An acceptor in a spherical valence band under uniaxial strain

The Luttinger parameters are γ₁ = 1 and γ₂ = γ₃ = 0.25. With spin-3/2 matrices J, in effective atomic units, H = 0.8125p² − 0.25(p·J)² − J_z² − 1/r. Enclose E, the lowest level with F_z = L_z + J_z = 1/2 and even parity, in the 3D continuum.

Bounds are rounded outwards (lower ones down, upper ones up). Gaps and percentages come from the printed numbers.

The bands' inverse masses are 0.5 and 1.5. At p = 0 the states J_z = 3/2, 1/2, −1/2, −3/2 have energies −2.25, −0.25, −0.25 and −2.25, so the lowest edge is E₀ = −2.25. The kinetic energy is ½p·Gp for a 12×12 matrix G, whose symmetric choice has eigenvalues 0 (×4), 1.25 (×6) and 2.25 (×2). The momenta commute, so ½iε_abc J_c can be added to G_ab for free, which makes them 0.5 (×10) and 3.5 (×2).

The kinetic energy is at least 0.25p², and the sector's lowest Coulomb level has n = 1, so E ≥ −1/(2·0.5·1²) − 2.25 ≥ −3.25000. From above, the trial function e^(−λr) with nℓ, m, spin = 1s, 0, 1/2 has ⟨H⟩ = 0.5λ² − λ − 0.25, and λ = 1 gives E ≤ −0.75.

To prove E ≥ ε, show that H − ε has no negative eigenvalue. For a share t of the kinetic energy, write H − ε = [t(p² + λ²)/2 − 1/r] + W. The bracket is diagonal in the Sturmians, which are Coulomb functions with the common exponent λ and ⟨1/r⟩ = 1. Its entries are tλn − 1, with n = radial nodes + ℓ + 1, so only the first few are negative. W is a sum of squares ‖Xψ‖². Projecting each Xψ on a few Sturmians can only lower it, and leaves a finite matrix (Bazley–Fox).

Take t = 0.49, λ = 1.7 and ε = −2.95806, so that W = ½p·(G − 0.49)p + diag(0.00001, 2.00001, 2.00001, 0.00001). Drop the last term, which is positive. Let c₁ to c₇ be ψ's coefficients on (nℓ, m, spin) = (1s, 0, 1/2), (2s, 0, 1/2), (3s, 0, 1/2), (3d, 2, −3/2), (3d, 1, −1/2), (3d, 0, 1/2), (3d, −1, 3/2). The bracket is nonnegative on all others, and on these it gives
  −0.167c₁² + 0.666c₂² + 1.499c₃² + 1.499c₄² + 1.499c₅² + 1.499c₆² + 1.499c₇².
Projected on n ≤ 2, the term in p·(G − t)p adds
  0.3251(c₁ − (√3/3)c₃ + 1.132c₄ − (50√6/153)c₆ + 1.132c₇)²
  + 0.8668(c₄ − 0.8492c₅ + 0.6866c₆ − 0.4807c₇)²
  + 0.02088(c₅ − 0.7238c₆ + 0.6812c₇)²
  + 0.01811(c₆ − 0.5545c₇)²
  + 0.01379(c₇)².
The sum has the diagonal 0.158, 0.666, 1.61, 2.78, 2.14, 2.14, 2.14. Eliminating c₇ down to c₁ gives the pivots 2.14, 1.98, 1.99, 2.51, 1.56, 0.666, 0.018. With no negative pivots, E ≥ −2.95806.

Now every square is projected on n ≤ N + 1 and ℓ ≤ max ℓ + 1. The upper bound is Rayleigh–Ritz's on n ≤ N, with its own λ, and both are checked in interval arithmetic.
N | max ℓ | functions | λ | t | lower | upper | gap/binding | seconds, given λ
1 | 0 | 1 | 0.95 | 0.48 | −2.47 | −0.7 | 27 | 0.04
2 | 1 | 2 | 0.75 | 0.48 | −2.39 | −0.7 | 26 | 0.04
3 | 2 | 7 | 0.6 | 0.49 | −2.339 | −2.3099 | 0.45 | 0.05
5 | 4 | 21 | 0.5 | 0.49 | −2.31488 | −2.31401 | 0.014 | 0.05
7 | 5 | 39 | 0.5 | 0.49 | −2.314511 | −2.31414 | 0.0058 | 0.05
10 | 6 | 82 | 0.5 | 0.49 | −2.314438 | −2.314399 | 6.1e-4 | 0.07
14 | 7 | 134 | 0.5 | 0.49 | −2.3144205 | −2.314403 | 2.7e-4 | 0.1
20 | 8 | 260 | 0.5 | 0.49 | −2.3144170 | −2.31441496 | 3.2e-5 | 0.3
28 | 10 | 468 | 0.5 | 0.49 | −2.31441591 | −2.31441546 | 7.0e-6 | 0.7
34 | 12 | 682 | 0.5 | 0.49 | −2.31441573 | −2.31441549 | 3.7e-6 | 1
The binding energy obeys 0.06441549 ≤ E₀ − E ≤ 0.06441573, and relative gaps use its lower end. The earlier lower bounds fall short of the best upper one by 1450% (heaviest mass) and 999% (the worked projection).

Keeping only the lowest angular momenta, at N = 20 and the same λ, with t searched afresh:
max ℓ | its weight in ψ at N = 34 (uncertified) | lower | upper
0 | 4.8e-4 | none found | −0.7500
2 | 0.9386 | −2.3176 | −2.3106
4 | 0.0585 | −2.31467 | −2.31416
6 | 0.0024 | −2.314428 | −2.314403

The best Ritz function's moments (uncertified), with the first trial's in brackets, are ⟨1/r⟩ ≈ 0.132 (1.00), ⟨r⟩ ≈ 8.98 (1.50), ⟨p²⟩ ≈ 0.166 (1.00), ⟨J_z⟩ ≈ 1.50 (0.500) and ⟨J_z²⟩ ≈ 2.25 (0.250).

Other levels, bounded the same way:
sector | level | lower | upper | level − E ≥ | ≤
F_z = 3/2, even | 1 | −2.831128 | −2.831078 | −0.516713 | −0.516662
F_z = 3/2, odd | 1 | −2.423658 | −2.423656 | −0.109243 | −0.109240
F_z = 1/2, odd | 1 | −2.370751 | −2.370749 | −0.056336 | −0.056333

The sector's lowest level of H + gJ_z² is concave in g, and its slope is the mean ⟨J_z²⟩. So the chords between lower bounds at ±g and E ≤ −2.31441549 enclose that mean.
g | lower at g | lower at −g | mean ≥ | ≤
0.3 | −1.64015736 | −2.98910099 | 2.2475 | 2.2490
0.03 | −2.24696134 | −2.38187360 | 2.24847 | 2.24861
0.003 | −2.30767013 | −2.32116137 | 2.24845 | 2.24863